Hydrogen in a spherical cavity with a screening cloud: Temple and Lehmann bounds

In atomic units, H = −½∇² − 1/r + 0.1875 − (1/1024)r² acts in the 3D continuum region r < 8, with ψ = 0 at r = 8. The terms after the first two are the potential of a uniform cloud of charge −1 that fills the ball. Enclose E, the second level with ℓ = 1. Levels are counted within that sector.

Bounds, including intermediate ones, are rounded outwards (lower ones down, upper ones up). Gaps and percentages come from the printed numbers.

If E < ρ ≤ E₃, the third level, then (H − E)(H − ρ) ≥ 0. That gives Temple's E ≥ ⟨H⟩ − variance/(ρ − ⟨H⟩) whenever ⟨H⟩ < ρ. The terms 0.1875 − (1/1024)r² are at least 0.125. Removing the wall at r = 8 lowers every level, to the Coulomb level n = 1 + 3 = 4, so E₃ ≥ −1²/(2·4²) + 0.125 = 0.09375. A share 0.37 of the kinetic energy holds −1/r above its level n = 2, −0.125/0.37. The other 0.63 sees the empty cavity, whose third level exceeds 0.9289, so E₃ ≥ 0.63·0.9289 − 0.125/0.37 + 0.125 ≥ 0.3723. The tangent 1/r ≤ (27/32)/r² + 8/27 turns the empty cavity's Bessel order 3/2 into 3/4. That function's third positive zero exceeds 9.801, so E₃ ≥ 9.801²/128 − 8/27 + 0.125 ≥ 0.5791. Rounding down, take ρ = 0.57.

Put r = 8x and write the radial function as r f(x). On 0 < x < 1,
  Hf = [−x f″ − 4f′ − (16 − 24x + 8x³)f]/(128x).
The measure is x⁴ dx, and f needs f(1) = 0. The first three basis functions are
  f₁ = 1 − x,  Hf₁ = −(3/32)/x + 5/16 − (3/16)x − (1/16)x² + (1/16)x³
  f₂ = x − x²,  Hf₂ = −(1/32)/x − 3/64 + (5/16)x − (3/16)x² − (1/16)x³ + (1/16)x⁴
  f₃ = x² − x³,  Hf₃ = −5/64 + (1/64)x + (5/16)x² − (3/16)x³ − (1/16)x⁴ + (1/16)x⁵
i, j | ⟨fᵢ, fⱼ⟩ | ⟨fᵢ, Hfⱼ⟩ | ⟨Hfᵢ, Hfⱼ⟩
1, 1 | 1/105 | 41/40320 | 443/1774080
1, 2 | 1/168 | 1/1260 | 1901/7096320
2, 2 | 1/252 | 307/443520 | 58313/184504320
1, 3 | 1/252 | 137/221760 | 32917/123002880
2, 3 | 1/360 | 1031/1774080 | 124703/369008640
3, 3 | 1/495 | 5959/11531520 | 70277/184504320

The 2×2 secular equation 42240ε² − 21088ε + 1323 = 0 has roots 0.073583 and 0.42567 (rounded up), so E ≤ 0.42567. Lehmann's vector, which maximizes the Temple bound, is near
  f = 2f₁ − f₂ = 2 − 3x + x²,
  Hf = −(5/32)/x + 43/64 − (11/16)x + (1/16)x² + (3/16)x³ − (1/16)x⁴,
with ⟨H⟩ = 703/8096 ≈ 0.0868 and variance 0.005791. Subtracting 0.005791/0.4832 ≈ 0.0120 gives E ≥ 0.0748.
The 3×3 secular equation ε³ − 1.40161ε² + 0.417743ε − 0.0221111 ≈ 0 has roots 0.067467, 0.32466 and 1.0095 (rounded up), so E ≤ 0.32466. Lehmann's vector is near
  f = 12f₁ − 33f₂ + 19f₃ = 12 − 45x + 52x² − 19x³,
  Hf = −(3/32)/x + 61/16 − (785/64)x + (91/8)x² − (3/4)x³ − (13/4)x⁴ + (19/16)x⁵,
with ⟨H⟩ = 545/1664 ≈ 0.32752 and variance 0.002269. Subtracting 0.002269/0.2425 ≈ 0.00936 gives E ≥ 0.31816.

More polynomials close the gap, which is given relative to Δ = E₃ − E ≈ 0.426:
functions | Ritz upper | Temple with Ritz's vector | Lehmann lower | gap/Δ | seconds
2 | 0.43 | −0.63 | 0.07 | 0.85 | 0.002
3 | 0.3247 | 0.2990 | 0.3182 | 0.015 | 0.004
4 | 0.32275 | 0.32199 | 0.32232 | 0.0010 | 0.004
5 | 0.322696 | 0.322630 | 0.322669 | 6.3e-5 | 0.006
7 | 0.322693267 | 0.322693230 | 0.322693252 | 3.5e-8 | 0.01

The lower bound that each floor gives, with three functions (the last is min Hψ/ψ for a polynomial with two nodes):
floor | ρ | Lehmann
free atom | 0.09375 | no bound
shared kinetic energy | 0.3723 | 0.28093
inverse-square tangent | 0.5791 | 0.31860
local energy | 0.748 | 0.32217
At ρ = 0.57, raising the lower bound from 0.3182 to 0.322693252 closes 69% of the 3-function gap.

Local-energy bounds on the same level with ∂ψ/∂r = −σψ at r = 8:
σ | lower | upper
0 | 0.15285 | 0.15286
0.1 | 0.16809 | 0.16810
1 | 0.25373 | 0.25374
∞ (ψ = 0) | 0.32269 | 0.32270